A lower bound worked in full for the butadiynyl radical (HCCCC), (3e, 3o)

The model geometry is planar Cs, with these bond lengths in Å: C1–C2 1.23; C2–C3 1.34; C3–C4 1.28; C1–H 1.07. Angles: C2–C1–H 180°, C1–C2–C3 180°, C4–C3–C2 168°. H is the Coulomb Hamiltonian of 3 electrons in the 3 natural orbitals of a ²A″ CASSCF/cc-pVDZ solution, with 11 inner orbitals (10 a′, 1 a″) kept full.

Orbitals (Cs labels; main atomic weights):
1 (a′): σ(C1–H); H 1s 39%, C1 2p 38%
2 (a″): π(C3–C4); C3 2p 46%, C4 2p 39%
3 (a′): σ*(C1–H); H 1s 57%, C1 2s 24%

With E_pq = Σ_σ a†_pσ a_qσ, and leaving out the constant energy of the nuclei and inner orbitals, H = Σ h_pq E_pq + ½ Σ (pq|rs)(E_pq E_rs − δ_qr E_ps). The integrals below, rounded to whole millihartrees (mEh), define this finite model, whose lower bounds say nothing about the continuum. Those not related to them by permutation symmetry are zero.
h₁₁ = −1667, h₂₂ = −797, h₃₃ = −717, h₁₃ = −42
(11|11) = 707, (22|22) = 413, (33|33) = 736, (11|22) = 184, (11|33) = 692, (22|33) = 181
(12|12) = 5, (13|13) = 168, (23|23) = 3
(11|13) = 13, (12|23) = 3, (13|22) = 28, (13|33) = −21

Enclose its lowest doublet energy E by a trial state and a certificate short enough to check.

Energy bounds are rounded outwards (lower ones down, upper ones up), and floors on eigenvalues and the certificate's constant are rounded down. Gaps come from the printed energies.

The determinant Φ with occupations |210⟩ has E₀ = 2h₁₁ + h₂₂ + (11|11) + 2(11|22) − (12|12) = −3061. These orthogonal functions have its spin:
E₃₁²Φ/2, with coupling to Φ (13|13) = 168, lies −2h₁₁ + 2h₃₃ − (11|11) + (33|33) − 2(11|22) + 2(22|33) + (12|12) − (23|23) = 1925 above it
On Φ and these, H − E₀ has the lower triangle [0; 168, 1925]. The coefficients 1, −0.09 give E ≤ −3061 − 14.6475/1.0081 ≤ −3075.52. Full CI, which is numerically exact, gives E ≤ −3075.572, so the correlation energy E₀ − E is 14.572 mEh.

On 3 electrons, H is a sum over pairs of K = (h + h′)/2 + v, where h and h′ act on the pair's two electrons and v is their repulsion. A doublet has on average 1.5 singlet and 1.5 triplet pairs. Each costs at least K's lowest eigenvalue for its spin (the D condition). The normalized pair 11 has 2×(−1667)/2 + 707 = −960.0, and 12 has (−1667 − 797)/2 + 184 ± 5. Here are K's blocks, as rounded lower triangles, each with a floor on its eigenvalues that was proved by exact elimination.
Singlet 11, 13, 22, 33: [−960.0; −11.3, −332.0; 5.0, 4.2, −384.0; 168.0, −59.4, 3.0, 19.0] ≥ −988.1
Singlet 12, 23: [−1043.0; 10.0, −573.0] ≥ −1043.3
Triplet 12, 23: [−1053.0; −4.0, −579.0] ≥ −1053.1
Triplet 13: −668.0
So E ≥ −1.5×1043.3 − 1.5×1053.1 = −3144.6, a gap of 474% of the correlation energy.

Holes give the Q condition. The full shell has the Fock elements F₁₁ = −1667 + 707 + 2×184 − 5 + 2×692 − 168 = 619, F₂₂ = −797 + 413 + 2×184 − 5 + 2×181 − 3 = 338, F₃₃ = −717 + 736 + 2×692 − 168 + 2×181 − 3 = 1594 and F₁₃ = 3, and the energy tr(h + F) = −630. Its 3 holes have −F for h and the same repulsion, and form 1.5 singlet and 1.5 triplet pairs.
Singlet 11, 13, 22, 33: [88.0; 16.3, −246.5; 5.0, 4.2, 75.0; 168.0, −31.8, 3.0, −858.0] ≥ −888.8
Singlet 12, 23: [−289.5; 29.5, −782.0] ≥ −783.8
Triplet 12, 23: [−299.5; −23.5, −788.0] ≥ −789.2
Triplet 13: −582.5
So E ≥ −630 − 1.5×888.8 − 1.5×789.2 = −3147.0, a gap of 490%.

Subtracting squares first does better. Let γ_pq = ⟨E_pq⟩ and Γ_pq,rs = Σ_στ ⟨a†_pσ a†_qτ a_sτ a_rσ⟩ = Γ_qp,sr = Γ_rs,pq in a real state, so that ⟨H⟩ = Σ h_pq γ_pq + ½ Σ (pr|qs) Γ_pq,rs. ‖B‖² is ⟨B†B⟩ summed over any spin components, P†_pq = a†_p↑a†_q↓ + a†_q↑a†_p↓ (one term if p = q), and σ_pq = a†_p σ a_q with Pauli's matrices.
s₁ = ‖P†₁₁ + 0.09P†₃₃ − 0.06P†₁₃‖² = 1.0153 − 1.0036γ₁₁ − 0.0117γ₃₃ + 0.1308γ₁₃ + 0.5Γ₁₁,₁₁ + 0.0036Γ₁₃,₁₃ + 0.0036Γ₁₃,₃₁ + 0.00405Γ₃₃,₃₃ − 0.12Γ₁₁,₁₃ + 0.09Γ₁₁,₃₃ − 0.0108Γ₁₃,₃₃
s₂ = ‖σ₁₃ − 0.09σ₃₁ − 0.01σ₂₂‖² = 0.0243γ₁₁ + 0.0003γ₂₂ + 3γ₃₃ − 2.0162Γ₁₃,₁₃ − 1.0081Γ₁₃,₃₁ − 0.0003Γ₂₂,₂₂ + 0.54Γ₁₁,₃₃ + 0.0364Γ₁₂,₂₃ + 0.0182Γ₁₂,₃₂

In ⟨H⟩ − 158s₁ − 250.6s₂, these coefficients change:
constant: −1.0153×158 ≥ −160.42
γ₁₁: −1667 + 1.0036×158 − 0.0243×250.6 ≈ −1514.52
γ₂₂: −797 − 0.0003×250.6 ≈ −797.08
γ₃₃: −717 + 0.0117×158 − 3×250.6 ≈ −1466.95
γ₁₃: −84 − 0.1308×158 ≈ −104.67
Γ₁₁,₁₁: 353.5 − 0.5×158 = 274.5
Γ₁₃,₁₃: 692 − 0.0036×158 + 2.0162×250.6 ≈ 1196.69
Γ₁₃,₃₁: 168 − 0.0036×158 + 1.0081×250.6 ≈ 420.06
Γ₂₂,₂₂: 206.5 + 0.0003×250.6 ≈ 206.58
Γ₃₃,₃₃: 368 − 0.00405×158 ≈ 367.36
Γ₁₁,₁₃: 26 + 0.12×158 = 44.96
Γ₁₁,₃₃: 168 − 0.09×158 − 0.54×250.6 ≈ 18.46
Γ₁₂,₂₃: 6 − 0.0364×250.6 ≈ −3.12
Γ₁₂,₃₂: 56 − 0.0182×250.6 ≈ 51.44
Γ₁₃,₃₃: −42 + 0.0108×158 ≈ −40.29
Sharing each, unrounded, among its equal moments gives new integrals, and a new K.
Singlet 11, 13, 22, 33: [−965.52; −5.21, 126.02; 5.00, 4.24, −383.92; 18.46, −65.50, 3.00, −732.23] ≥ −967.02
Singlet 12, 23: [−966.80; −2.01, −948.01] ≥ −967.02
Triplet 12, 23: [−976.80; −1.11, −954.01] ≥ −976.86
Triplet 13: at least −714.11
So E ≥ −160.42 − 1.5×967.02 − 1.5×976.86 = −3076.24, a gap of 4.6%, and with the short trial state −3076.24 ≤ E ≤ −3075.52.

What each square buys, with the weights optimized afresh each time:
square | E ≥ with those up to it | E ≥ with all but it
s₁ | −3086.8 | −3144.4
s₂ | −3076.3 | −3086.8

A semidefinite program over all squares of aa, a†a† and a†a (DQG) certifies −3075.581 (a gap of 0.062%, in 0.02 s). Adding T1 and T2′, the sums of two squares of cubic operators whose three-electron terms cancel, gives −3075.573 (exact but for rounding).